Bazley's bounds for two particles on a sphere, with van der Waals repulsion

Two spin-½ fermions on the surface of a sphere in ℝ³ have H = −½(∇₁² + ∇₂²) + V, with V = 5/r⁶ along the chord r, for unit radius. E is the lowest level of symmetry ¹P°, whose states are functions of r times z₁ + z₂.

Bounds are rounded outwards (lower ones down, upper ones up). Gaps come from the printed numbers.

Write the state as f(r) times the free state with orbital momenta 0 and 1. On f, H = 1 + K + V, and means ⟨…⟩ have the weight r(4 − r²) on [0, 2]. Here Krᵏ = ¼k(k + 4) rᵏ − k² rᵏ⁻², so Kr² = −4 + 3r². ⟨Krᵏ⟩ = 0 gives ⟨r²⟩ = 4/3, ⟨r⁴⟩ = 8/3, ⟨r⁶⟩ = 32/5, ⟨r⁸⟩ = 256/15 and ⟨r¹⁰⟩ = 1024/21.

K has eigenfunctions f₀ = 1 and f₁ = 1 − (3/4)r², at 0 and 3, and ⟨f₁²⟩ = ⟨1 − (3/2)r² + (9/16)r⁴⟩ = 1 − 2 + 3/2 = 1/2. If P projects on the first n, Schwarz's inequality gives Bazley's V ≥ P(PV⁻¹P)⁻¹P. K plus this smaller operator is an n × n matrix with all other levels untouched, so its levels are lower bounds. V⁻¹ = r⁶/5 needs
⟨f₀|r⁶|f₀⟩ = ⟨r⁶⟩ = 32/5
⟨f₀|r⁶|f₁⟩ = ⟨r⁶ − (3/4)r⁸⟩ = 32/5 − 64/5 = −32/5
⟨f₁|r⁶|f₁⟩ = ⟨r⁶ − (3/2)r⁸ + (9/16)r¹⁰⟩ = 32/5 − 128/5 + 192/7 = 288/35.
Normalized, V⁻¹ ≈ [[1.280, −1.810], [−1.810, 3.291]], which is inverted before rounding.
n = 1 gives the level 5/(32/5) ≈ 0.781 < 3, so E − 1 ≥ 0.781.
For n = 2, inverting and adding K gives [[3.5156, 1.9335], [1.9335, 4.3672]], with lowest eigenvalue 3.9414 − √(0.4258² + 1.9335²) ≈ 1.962 < 8, so E − 1 ≥ 1.961.

Against the weight's r, ⟨r⁻⁶⟩ diverges, so first-order theory gives no upper bound. Here are the bounds on E − 1, with gaps relative to V's shift of this level, about 2.09.
n | lower | below the final upper bound
1 | 0.781 | 62%
2 | 1.961 | 6.0%
4 | 2.015 | 3.4%
8 | 2.0852 | 0.070%
16 | 2.086634 | 0.0014%
32 | 2.086663227 | 2.5×10⁻⁶%
Inner projections and Rayleigh–Ritz on 24 powers of r, odd ones included and the trial ones starting at r³ (0.25 s), give 2.086663191 ≤ E − 1 ≤ 2.086663279. Altogether 3.086663227 ≤ E ≤ 3.086663279.